The ground-state spin of Ni₁₅ as a 15-site fragment of the face-centred cubic lattice

All 15 sites are Ni²⁺ (s = 1). H = Σ J Sᵢ·Sⱼ over 28 bonds (model values, cm⁻¹):
J = 4 on the path 10–11–…–14, 1–3, 1–4, 1–5, 2–5, 2–6, 2–7, 3–5, 3–9, 3–11, 4–5, 4–10, 4–11, 5–6, 5–7, 5–11, 8–9, 8–10, 8–12, 9–11, 9–12, 10–12, 12–14, 12–15, 13–15
Without diagonalizing, which total spin from 0 to 15 has the least energy E(S)? M is the total Sᶻ.

Bounds are rounded outwards (lower ones down, upper ones up). Differences and the percentage come from the printed bounds.

Lieb–Mattis fails on the loop 1–3–5–1, with its 3 antiferromagnetic bonds. A best collinear state turns 2, 3, 4, 5, 8, 12, 13 down and frustrates 2–5, 3–5, 4–5, 8–12, 9–11, 10–11, 12–13, for an energy −112 + 2×28 = −56 and |M| = 1. A matrix-product state certifies E(1) ≤ −87.541. Any sector with a lower bound above that is out.

Split H − 11.2M into solvable pieces, whose minima add up to a lower bound. S(A) sums the spins on the sites A, and a ⊗ b → c gives the sizes of two spins and of their sum. M′ is a piece's own M:
  1.7 S₁·S₃ − 3M′ is least at 1 ⊗ 1 → 1: 1.7×(−1) − 3×1 = −4.7; likewise S₁·S₄, S₈·S₉ and S₈·S₁₀
  2.4 S₂·S(6,7) − 7.2M′ is least at 1 ⊗ 2 → 2: 2.4×(−1) − 7.2×2 = −16.8; likewise S₁₃·S(14,15)
  0.3 S₃·S(1,9) − 0.6M′ is least at 1 ⊗ 2 → 1: 0.3×(−3) − 0.6×1 = −1.5; likewise S₄·S(1,10), S₉·S(3,8) and S₁₀·S(4,8)
  S₅·S(6,7) − 2M′ is least at 1 ⊗ 2 → 1: −3 − 2×1 = −5; likewise S₁₂·S(14,15)
  0.6 S₅·S(3,4,6,7,11) is least at 1 ⊗ 5 → 4: 0.6×(−6) = −3.6; likewise S₁₂·S(9,10,11,14,15)
  0.8 S₅·S(2,3,4,6,7,11) is least at 1 ⊗ 6 → 5: 0.8×(−7) = −5.6; likewise S₁₂·S(9,10,11,13,14,15)
  1.4 S₁₁·S(5,12) is least at 1 ⊗ 2 → 1: 1.4×(−3) = −4.2
  S(1,3,5)² − 2M′ is least at spin 0: 0 − 2×0 = 0; likewise S(1,4,5)², S(8,9,12)² and S(8,10,12)²
  0.8 S(2,5,6)² − 2M′ is least at spin 1: 0.8×2 − 2×1 = −0.4; likewise S(2,5,7)², S(12,13,14)² and S(12,13,15)²
  0.3 S(3,5,11)² − 0.6M′ is least at spin 0: 0.3×0 − 0.6×0 = 0; likewise S(4,5,11)², S(9,11,12)² and S(10,11,12)²
  1.7 S(3,9,11)² − 4.4M′ is least at spin 1: 1.7×2 − 4.4×1 = −1; likewise S(4,10,11)²
Bonds in several pieces get their full J: 2 + 1.7 + 0.3 = 4 on 1–3; 2×2 = 4 on 1–5; 2×1.6 + 0.8 = 4 on 2–5; 2.4 + 1.6 = 4 on 2–6; 2 + 0.8 + 2×0.6 = 4 on 3–5; 3.4 + 2×0.3 = 4 on 3–9; 3.4 + 0.6 = 4 on 3–11; 1.6 + 1 + 0.8 + 0.6 = 4 on 5–6; 1.4 + 0.8 + 3×0.6 = 4 on 5–11 (and bonds equivalent by symmetry). The pieces' fields total 2×3 + 2×2 + 2×0.6 = 11.2 on 1, 8; 7.2 + 2×2 = 11.2 on 2, 6, 7, 13, 14, 15; 4.4 + 3 + 2 + 3×0.6 = 11.2 on 3, 4, 9, 10; 5×2 + 2×0.6 = 11.2 on 5, 12; 2×4.4 + 4×0.6 = 11.2 on 11. Subtract the squares' s(s+1) terms, 70.8. The sum is −4×4.7 − 2×16.8 − 4×1.5 − 2×5 − 2×3.6 − 2×5.6 − 4.2 − 4×0.4 − 2×1 − 70.8 = −165.4, so at M = S, E(S) ≥ −165.4 + 11.2S. That reaches −87.541 at S ≈ 6.95, and excludes S ≥ 7.

A moment bound minimizes ⟨H⟩ requiring only ⟨O†O⟩ ≥ 0 for spin polynomials O of a given degree, and that S² acts as S(S+1) in the moments used. Optimality adds two facts about a sector's lowest state: ⟨[H, Sᵢ·Sⱼ×Sₖ]⟩ = 0, and ⟨[O, [H, O]]⟩ ≥ 0 for O = Σ c Sᵢ·Sⱼ. Certified bounds on E(S) (costs are for S = 1), with a dash where one wasn't run:
S | multiplets | degree 1 (33 moments, <0.1 s) ≥ | degree 2 (1141, 2 s) ≥ | + optimality (1141, 4 s) ≥ | trial ≤
0 | 83,097 | −123.033 | −88.845 | −88.475 | −87.158
1 | 227,475 | −125.144 | −89.358 | −88.998 | −87.541
2 | 315,420 | −124.975 | −88.047 | −87.650 | −86.042
3 | 334,425 | −123.507 | −85.001 | – | –
4 | 295,659 | −120.813 | −80.627 | – | –
5 | 224,796 | −116.916 | −74.978 | – | –
6 | 148,785 | −111.830 | −68.084 | – | –
The spins not listed are already excluded.

Degree 1 removes none; degree 2 removes S = 3 to 6; optimality removes none. E(1) is enclosed to 1.457 cm⁻¹ (1.7% of 87.541). The bounds don't decide among S = 0, 1 and 2. The trial energy for S = 0 is 0.383 cm⁻¹ above that for 1, and E(0) is enclosed to 1.317.

Uncertified mean ⟨Sᶻᵢ⟩ at M = S = 1 in the last relaxation (trial state in brackets): 0.34 (0.32) on {1,8}, −0.25 (−0.25) on {2,13}, −0.14 (−0.13) on {3,4,9,10}, −0.34 (−0.34) on {5,12}, 0.39 (0.38) on {6,7,14,15}, 0.53 (0.53) on {11}. Over all sites they add up to M, apart from rounding.